Barta's rule for the spin-1/2 XXZ model on a graph of six sites and eleven bonds

The bonds ⟨ij⟩ are 1–2, 1–3, 1–4, 2–3, 2–4, 2–5, 3–5, 3–6, 4–5, 4–6, 5–6. H = Σ J [SᵢˣSⱼˣ + SᵢʸSⱼʸ + Δ SᵢᶻSⱼᶻ], in the sector whose total Sᶻ is N below its maximum. Does Barta's rule, that E₀ ≥ min Hψ/ψ for positive ψ, apply to the lowest level E₀ of the sector named? Enclose that level.
  (a) N = 3; J = 4; Δ = 1; odd under the site swap (1 6)(2 5)(3 4), odd under the site swap (1 6)(2 5) and odd under ↑ ↔ ↓
  (b) N = 3; J = 4; Δ = 0; odd under the site swap (1 6)(2 5)(3 4), odd under the site swap (1 6)(2 5) and odd under ↑ ↔ ↓
  (c) N = 3; J = 8 on 2–3, 2–4, 3–5, 4–5 and 4 elsewhere; Δ = 3; odd under the site swap (1 6)(2 5)(3 4), odd under the site swap (1 6)(2 5) and odd under ↑ ↔ ↓
  (d) N = 3; J = 4; Δ = 3; odd under the site swap (1 6)(2 5)(3 4), odd under the site swap (1 6)(2 5) and odd under ↑ ↔ ↓

Bounds are rounded outwards (lower ones down, upper ones up). Percentages come from the rounded numbers as printed.

(a) The amplitudes (with their weights) are ψ₁ on ↓↓↓↑↑↑ (4), ψ₂ on ↓↓↑↑↓↑ (4), ψ₃ on ↓↓↑↑↑↓ (4), ψ₄ on ↓↑↓↑↓↑ (4). Configurations unrelated to these vanish in this sector. The weight w counts the configurations that share an amplitude, up to a sign. H is symmetric for the squared norm Σ wψ², and ⟨H⟩ = Σ wψ(Hψ)/Σ wψ². Now
  (Hψ)₁ = ψ₁ + 4ψ₂ + 4ψ₃ + 2ψ₄
  (Hψ)₂ = 4ψ₁ − 3ψ₂ + 2ψ₃ + 4ψ₄
  (Hψ)₃ = 4ψ₁ + 2ψ₂ − 7ψ₃ − 4ψ₄
  (Hψ)₄ = 2ψ₁ + 4ψ₂ − 4ψ₃ − 3ψ₄
The rule needs every off-diagonal element of H to be negative or zero. Around ψ₂ → ψ₁ → ψ₃ → ψ₂ the elements are 4, 4, 2. An odd number are positive, and changing the signs of amplitudes keeps the elements' product. So they cannot all be made negative, and the rule does not apply.

For an upper bound, ψ = (−2, −3, 7, 5) has Hψ = (24, 35, −83, −59) and ⟨H⟩ = (−192 − 420 − 2324 − 1180)/(16 + 36 + 196 + 100) = −343/29 ≤ −11.8275. Yet (3, 2, 1, 1) goes to (17, 12, 5, 7), from which the rule would give the false E₀ ≥ 5.

Making every off-diagonal element negative can only lower E₀, as replacing ψ by |ψ| shows, and then the rule holds. That matrix maps (7, 9, 12, 9) to (−95, −115, −166, −125), so E₀ ≥ −125/9 ≥ −13.8889. Completing squares keeps the signs:
  ⟨ψ|H + 12|ψ⟩ = (4/5)(4ψ₁ + 2ψ₂ + 5ψ₃ − 4ψ₄)² + (4/145)(26ψ₁ + 28ψ₂ + 29ψ₄)² + (4/2349)(−76ψ₁ + 81ψ₂)² + (868/81)ψ₁² ≥ 0,
so E₀ ≥ −12.

Hence −12 ≤ E₀ ≤ −11.8275, a gap of 2.5% of the trial energy's depth below the best unsymmetrized configuration (at −5). Numerically (uncertified) E₀ ≈ −11.8284, so the lower bound has over 99% of the slack.

(b) Now
  (Hψ)₁ = 4ψ₂ + 4ψ₃ + 2ψ₄
  (Hψ)₂ = 4ψ₁ + 2ψ₃ + 4ψ₄
  (Hψ)₃ = 4ψ₁ + 2ψ₂ − 2ψ₃ − 4ψ₄
  (Hψ)₄ = 2ψ₁ + 4ψ₂ − 4ψ₃
Around ψ₂ → ψ₁ → ψ₃ → ψ₂ the elements are 4, 4, 2, so again the rule does not apply.

For an upper bound, ψ = (−5, −4, 10, 8) has Hψ = (40, 32, −80, −66) and ⟨H⟩ = (−800 − 512 − 3200 − 2112)/(100 + 64 + 400 + 256) = −1656/205 ≤ −8.0780. Yet (3, 3, 1, 2) goes to (20, 22, 8, 14), from which the rule would give the false E₀ ≥ 20/3.

With its off-diagonal elements made negative, H maps (6, 6, 7, 6) to (−64, −62, −74, −64), so E₀ ≥ −32/3 ≥ −10.6667. Better,
  ⟨ψ|H + 9|ψ⟩ = (4/7)(4ψ₁ + 2ψ₂ + 7ψ₃ − 4ψ₄)² + (4/329)(47ψ₁ + 20ψ₂ + 30ψ₄)² + (12/5311)(113ψ₂ + 52ψ₄)² + (1108/113)ψ₄² ≥ 0,
so E₀ ≥ −9.

Hence −9 ≤ E₀ ≤ −8.0780, a gap of 11% of the trial energy's depth below the best unsymmetrized configuration (at 0). Numerically E₀ ≈ −8.0793, so the lower bound has over 99% of the slack.

(c) Now
  (Hψ)₁ = 3ψ₁ + 8ψ₂ + 4ψ₃ + 2ψ₄
  (Hψ)₂ = 8ψ₁ − 21ψ₂ + 2ψ₃ + 8ψ₄
  (Hψ)₃ = 4ψ₁ + 2ψ₂ − 17ψ₃ − 4ψ₄
  (Hψ)₄ = 2ψ₁ + 8ψ₂ − 4ψ₃ − 9ψ₄
Around ψ₂ → ψ₁ → ψ₃ → ψ₂ the elements are 8, 4, 2, so again the rule does not apply.

For an upper bound, ψ = (−2, 10, −3, −5) has Hψ = (52, −272, 83, 133) and ⟨H⟩ = (−416 − 10880 − 996 − 2660)/(16 + 400 + 36 + 100) = −623/23 ≤ −27.0869. Yet (3, 2, 1, 1) goes to (31, −8, −5, 9), from which the rule would give the false E₀ ≥ −5.

With its off-diagonal elements made negative, H maps (4, 11, 6, 6) to (−112, −323, −164, −174), so E₀ ≥ −323/11 ≥ −29.3637. Better,
  ⟨ψ|H + 55/2|ψ⟩ = (2/13)(16ψ₁ + 13ψ₂ + 4ψ₃ + 16ψ₄)² + (2/325)(−68ψ₁ − 56ψ₃ + 75ψ₄)² + (2/6325)(−216ψ₁ + 253ψ₃)² + (9970/253)ψ₁² ≥ 0,
so E₀ ≥ −55/2.

Hence −27.5 ≤ E₀ ≤ −27.0869, a gap of 6.8% of the trial energy's depth below the best unsymmetrized configuration (at −21). Numerically E₀ ≈ −27.0921, so the lower bound has 99% of the slack.

(d) Now
  (Hψ)₁ = 3ψ₁ + 4ψ₂ + 4ψ₃ + 2ψ₄
  (Hψ)₂ = 4ψ₁ − 9ψ₂ + 2ψ₃ + 4ψ₄
  (Hψ)₃ = 4ψ₁ + 2ψ₂ − 17ψ₃ − 4ψ₄
  (Hψ)₄ = 2ψ₁ + 4ψ₂ − 4ψ₃ − 9ψ₄
Around ψ₂ → ψ₁ → ψ₃ → ψ₂ the elements are 4, 4, 2, so again the rule does not apply.

For an upper bound, ψ = (−1, −2, 6, 3) has Hψ = (19, 38, −122, −61) and ⟨H⟩ = (−76 − 304 − 2928 − 732)/(4 + 16 + 144 + 36) = −101/5 = −20.2. Yet (3, 3, 1, 1) goes to (27, −9, −3, 5), from which the rule would give the false E₀ ≥ −3.

With its off-diagonal elements made negative, H maps (3, 4, 9, 5) to (−53, −86, −193, −103), so E₀ ≥ −43/2 = −21.5. Better,
  ⟨ψ|H + 61/3|ψ⟩ = (8/15)(6ψ₁ + 3ψ₂ + 5ψ₃ − 6ψ₄)² + (32/285)(3ψ₁ + 19ψ₂ + 12ψ₄)² + (8/4047)(165ψ₁ + 71ψ₄)² + (4112/213)ψ₁² ≥ 0,
so E₀ ≥ −61/3.

Hence −20.3334 ≤ E₀ ≤ −20.2, a gap of 2.6% of the trial energy's depth below the best unsymmetrized configuration (at −15). Numerically E₀ ≈ −20.2111, so the lower bound has 92% of the slack.